The magnetization curve of a spin-½ Heisenberg strip with four sites, two triangles and four squares per cell

Each cell n ∈ ℤ has spins aₙ, bₙ, cₙ and dₙ of length ½ (ħ = 1), and

H = H₀ − h Sᶻ_total, with H₀ = Σₙ [−aₙ·bₙ + 1.5 (aₙ·cₙ + cₙ·dₙ + dₙ·aₙ₊₁) − aₙ·dₙ − bₙ·cₙ − bₙ·aₙ₊₁ − cₙ·bₙ₊₁].

Bound M, the ground state's Sᶻ per cell, for h ≥ 0.

Bounds on energies, M and h are rounded outwards (lower ones down, upper ones up). Widths come from the printed bounds.

Let e(h) be the ground-state energy per cell. At h = 1.6, the translates of

K = −2.1 a₁·b₁ + 1.1 a₂·b₂ + 1.5 a₁·c₁ − a₁·d₁ − b₁·c₁ − b₁·a₂ + 1.5 c₁·d₁ − c₁·b₂ + 1.5 d₁·a₂ − 0.2 aᶻ₁ − 1.4 aᶻ₂ − 0.8 bᶻ₁ − 0.8 bᶻ₂ − 1.6 cᶻ₁ − 1.6 dᶻ₁

add up to H. The lowest sectors of K begin at −3.279 for total Sᶻ = 0 (20 states), −3.938 for 1 (15), −3.9884 for 2 (6) and −3.325 for 3 (1). So e(1.6) ≥ −3.989.

Below, L ≤ e comes in the same way from clusters of up to ten spins, with the best added operator that cancels between translates. These are separate certificates, which are not printed, and L(1.6) = −3.821 improves on the bound from K. A matrix-product state with ⟨H₀⟩ ≤ ε and magnetization m (both rounded safely) gives e ≤ U = ε − hm, rounded up. Reversing all spins shows that M ≥ 0 for h > 0. A ground state at h is a trial state at h′, so (h′ − h)M ≤ U(h) − L(h′), and the best h′ on each side gives the last column. A cluster certificate proves M = 2 for h > 2.417.

h | ε | m | U | L | proved M
0 | −2.435 | 0.0001 | −2.435 | −2.487 | within ±0.63
0.2 | −2.4026 | 0.6202 | −2.5266 | −2.561 | 0.19 to 0.79
0.4 | −2.3711 | 0.7249 | −2.661 | −2.69 | 0.50 to 0.90
0.6 | −2.3066 | 0.8519 | −2.8177 | −2.842 | 0.64 to 1.01
0.8 | −2.2099 | 1 | −3.0099 | −3.021 | 0.83 to 1.02
1 | −2.2099 | 1 | −3.2099 | −3.2184 | 0.944 to 1.019
1.2 | −2.2099 | 1 | −3.4099 | −3.4184 | 0.972 to 1.028
1.4 | −2.2099 | 1 | −3.6099 | −3.6185 | 0.981 to 1.056
1.6 | −2.2099 | 1 | −3.8099 | −3.821 | 0.98 to 1.25
1.8 | −1.8173 | 1.2326 | −4.0359 | −4.059 | 1.07 to 1.43
2 | −1.5298 | 1.3839 | −4.2976 | −4.32 | 1.19 to 1.55
2.2 | −1.1738 | 1.5532 | −4.5908 | −4.606 | 1.35 to 1.71
2.4 | −0.4438 | 1.8677 | −4.9262 | −4.9309 | 1.60 to 1.994
2.6 | −0.125 | 2 | −5.325 | −5.325 | 2

The trial energy −2.2099 − h exceeds L(0.8) by at most 0.0111 and L(1.6) by at most 0.0111, so 1 − 0.0111/(h − 0.8) ≤ M ≤ 1 + 0.0111/(1.6 − h) in between. For 1 ≤ h ≤ 1.4, this keeps M within 0.94 to 1.06, where 1 is 1/2 of saturation. The trial state at h = 0.8 has, averaged over n, ⟨aᶻₙ⟩ = 0.304, ⟨bᶻₙ⟩ = 0.485, ⟨cᶻₙ⟩ = 0.262, ⟨dᶻₙ⟩ = −0.050, ⟨aₙ·bₙ⟩ = 0.163, ⟨aₙ·cₙ⟩ = −0.086, ⟨aₙ·dₙ⟩ = 0.138, ⟨bₙ·cₙ⟩ = 0.153, ⟨bₙ·aₙ₊₁⟩ = 0.176, ⟨cₙ·dₙ⟩ = −0.482, ⟨cₙ·bₙ₊₁⟩ = 0.166 and ⟨dₙ·aₙ₊₁⟩ = −0.375.

At h = 1.2, the rows 0.8 and 1.6 give (−3.021 + 3.4099)/0.4 ≤ M ≤ (−3.4099 + 3.821)/0.4. That interval depends on the cluster (a run of sites in the order a₁, b₁, c₁, d₁, a₂, …) as follows.

best of up to three clusters of each length, by the sum of both L | L(0.8) | L(1.6) | M(1.2) | width, as a part of saturation | time
a₁…b₂ | −3.174 | −3.989 | 0.58 to 1.45 | 44% | 0.1 s
c₁…a₃ | −3.074 | −3.848 | 0.83 to 1.10 | 14% | 0.2 s
a₁…d₂ | −3.045 | −3.848 | 0.91 to 1.10 | 9.5% | 0.5 s
a₁…a₃ | −3.026 | −3.835 | 0.95 to 1.07 | 6.0% | 2 s
first table (up to 10 spins) | −3.021 | −3.821 | 0.972 to 1.028 | 2.8% | 8 s

The rounded table can't prove an exactly flat plateau, but it limits how wide one can be. A state of magnetization M has ⟨H₀⟩ ≥ L + hM for every row of the first table. To be a ground state it must lie at or below every trial energy, which is possible only between the fields listed here for chosen values of M.

M | ⟨H₀⟩ ≥ | lowest h | highest h
0 | −2.487 | 0 | (−2.4026 + 2.487)/0.6202 ≤ 0.14
1 | −2.2184 | (−2.2184 + 2.3066)/(1 − 0.8519) ≥ 0.59 | (−1.8173 + 2.2184)/(1.2326 − 1) ≤ 1.73